A rational local energy for a cosine potential between two walls

(a) A particle on 0 < θ < π, with ψ = 0 at both ends, has H = −d²/dθ² + V with V = −2 cos 2θ − cos 3θ (ħ²/2m = 1). E₀ is its lowest energy. Bound E₀ by Barta's inequality, with a polynomial factor in the positive function, and by a trial state.
(b) As in (a), with V = −2 cos 2θ − 2 cos 3θ.
(c) As in (a), with V = −2 cos 2θ − 4 cos 3θ.

Bounds are rounded outwards (lower ones down, upper ones up). Gaps and percentages come from the rounded numbers as printed.

(a) Writing ψ = f(θ) sin θ turns H into −∇² + V on f, where ∇²f = f″ + 2f′ cot θ, with weight sin²θ, and V gains the constant 1. With c = cos θ ∈ [−1, 1] and the constant 1 included, V = −4c³ − 4c² + 3c + 3.

If f > 0 and U = Hf/f, the energy of any gf is ∫f²(g′² + Ug²) with the same weight, so E₀ ≥ inf U.

Take f = 1 + c/3. Then
  f′ = −(1/3) sin θ
  ∇²f = −c
  U = (−4c⁴/3 − 16c³/3 − 3c² + 5c + 3)/(1 + c/3)
  (c + 3)(U + 3/2) = −4c⁴ − 16c³ − 9c² + 33c/2 + 27/2 = (c + 1)[(1 − c)[(c + 1)(4c + 12) + 1] + 1/2] ≥ 0
so E₀ ≥ −3/2 = −1.5.

Take f = 1 − 2c/3 + c². Then
  f′ = (2/3 − 2c) sin θ
  ∇²f = −8c² + 2c + 2
  U = (−4c⁵ − 4c⁴/3 + 5c³/3 + 5c² − c + 1)/(1 − 2c/3 + c²)
  (3c² − 2c + 3)(U − 7/8) = −12c⁵ − 4c⁴ + 5c³ + 99c²/8 − 5c/4 + 3/8 = (25/24)(c − 3/5)² + c²(1 − c)[12(c + 2/3)² + 17/3] + c²/3 ≥ 0
so E₀ ≥ 7/8 > 0.87.

Upper bound, from the last function. Averaging over the normalized measure, ⟨cⁿ⁺²⟩/⟨cⁿ⟩ = (n + 1)/(n + 4) and odd moments vanish, so ⟨c²⟩ = 1/4, ⟨c⁴⟩ = 1/8 and ⟨c⁶⟩ = 5/64. Then
  norm = ⟨c⁴ − 4c³/3 + 22c²/9 − 4c/3 + 1⟩ = 1/8 + 11/18 + 1 = 125/72
  kinetic = ⟨−4c⁴ + 8c³/3 + 32c²/9 − 8c/3 + 4/9⟩ = −1/2 + 8/9 + 4/9 = 5/6
  potential = ⟨−4c⁷ + 4c⁶/3 − 13c⁵/9 − 49c⁴/9 + 14c³/3 − 2c²/3 − c + 3⟩ = 5/48 − 49/72 − 1/6 + 3 = 325/144
and E₀ ≤ (5/6 + 325/144)/(125/72) = 89/50 = 1.78.

So 0.87 ≤ E₀ ≤ 1.78, a gap of 19% of the zero-point energy (4.75). Numerically (uncertified) E₀ ≈ 1.745. On the same scale the lower bounds −1.50 and 0.87 miss it by 68% and 18%, and the upper by 0.74%.

(b) With c = cos θ ∈ [−1, 1] and the constant 1 included, V = −8c³ − 4c² + 6c + 3.

Take f = 1 + c/2. Then
  f′ = −(1/2) sin θ
  ∇²f = −3c/2
  U = (−4c⁴ − 10c³ − c² + 9c + 3)/(1 + c/2)
  (c + 2)(U + 12/5) = −8c⁴ − 20c³ − 2c² + 102c/5 + 54/5 = (c + 5/6)²(1 − c)(8c + 44/3) + (79c/135 + 83/135) ≥ 0
so E₀ ≥ −12/5 = −2.4.

Take f = 1 − c + 5c²/4. It is positive, as 5c²/4 − c + 1 = (1/4)(c − 2)² + c². Then
  f′ = (1 − 5c/2) sin θ
  ∇²f = −10c² + 3c + 5/2
  U = (−10c⁵ + 3c⁴ + 7c³/2 + 15c²/4 + 1/2)/(1 − c + 5c²/4)
  (5c² − 4c + 4)(U − 5/12) = −40c⁵ + 12c⁴ + 14c³ + 155c²/12 + 5c/3 + 1/3 = (c + 1/12)²[(1 − c)[40(c + 4/15)² + 659/90] + 41/54] + (1001/3888 − 601c/2592) ≥ 0
so E₀ ≥ 5/12 > 0.41.

Upper bound, from the last function. Averaging over the normalized measure, ⟨cⁿ⁺²⟩/⟨cⁿ⟩ = (n + 1)/(n + 4) and odd moments vanish, so ⟨c²⟩ = 1/4, ⟨c⁴⟩ = 1/8 and ⟨c⁶⟩ = 5/64. Then
  norm = ⟨25c⁴/16 − 5c³/2 + 7c²/2 − 2c + 1⟩ = 25/128 + 7/8 + 1 = 265/128
  kinetic = ⟨−25c⁴/4 + 5c³ + 21c²/4 − 5c + 1⟩ = −25/32 + 21/16 + 1 = 49/32
  potential = ⟨−25c⁷/2 + 55c⁶/4 − 69c⁵/8 − 133c⁴/16 + 27c³/2 − 11c²/2 + 3⟩ = 275/256 − 133/128 − 11/8 + 3 = 425/256
and E₀ ≤ (49/32 + 425/256)/(265/128) = 817/530 < 1.55.

So 0.41 ≤ E₀ ≤ 1.55, a gap of 21% of the zero-point energy (5.45). Numerically (uncertified) E₀ ≈ 1.446. On the same scale the lower bounds −2.40 and 0.41 miss it by 71% and 19%, and the upper by 1.9%.

(c) With c = cos θ ∈ [−1, 1] and the constant 1 included, V = −16c³ − 4c² + 12c + 3.

Take f = 1 + c/2. Then
  f′ = −(1/2) sin θ
  ∇²f = −3c/2
  U = (−8c⁴ − 18c³ + 2c² + 15c + 3)/(1 + c/2)
  (c + 2)(U + 4) = −16c⁴ − 36c³ + 4c² + 34c + 14 = (1 − c)[(c + 2/3)²(16c + 92/3) + 10/27] ≥ 0
so E₀ ≥ −4.

Take f = 1 − 3c/2 + 3c²/2. It is positive, as 3c²/2 − 3c/2 + 1 = (3/2)(c − 1/2)² + 5/8. Then
  f′ = (3/2 − 3c) sin θ
  ∇²f = −12c² + 9c/2 + 3
  U = (−24c⁵ + 18c⁴ + 8c³ − 11c²/2 + 3c)/(1 − 3c/2 + 3c²/2)
  (3c² − 3c + 2)(U + 13/12) = −48c⁵ + 36c⁴ + 16c³ − 31c²/4 + 11c/4 + 13/6 = (c + 5/12)²[(1 − c)[48(c − 7/24)² + 83/12] + 5/9] + (13/81 − 47c/432) ≥ 0
so E₀ ≥ −13/12 > −1.09.

Upper bound, from the last function. Averaging over the normalized measure, ⟨cⁿ⁺²⟩/⟨cⁿ⟩ = (n + 1)/(n + 4) and odd moments vanish, so ⟨c²⟩ = 1/4, ⟨c⁴⟩ = 1/8 and ⟨c⁶⟩ = 5/64. Then
  norm = ⟨9c⁴/4 − 9c³/2 + 21c²/4 − 3c + 1⟩ = 9/32 + 21/16 + 1 = 83/32
  kinetic = ⟨−9c⁴ + 9c³ + 27c²/4 − 9c + 9/4⟩ = −9/8 + 27/16 + 9/4 = 45/16
  potential = ⟨−36c⁷ + 63c⁶ − 39c⁵ − 81c⁴/4 + 91c³/2 − 97c²/4 + 3c + 3⟩ = 315/64 − 81/32 − 97/16 + 3 = −43/64
and E₀ ≤ (45/16 − 43/64)/(83/32) = 137/166 < 0.83.

So −1.09 ≤ E₀ ≤ 0.83, a gap of 29% of the zero-point energy (6.55). Numerically (uncertified) E₀ ≈ 0.545. On the same scale the lower bounds −4.00 and −1.09 miss it by 69% and 25%, and the upper by 4.4%.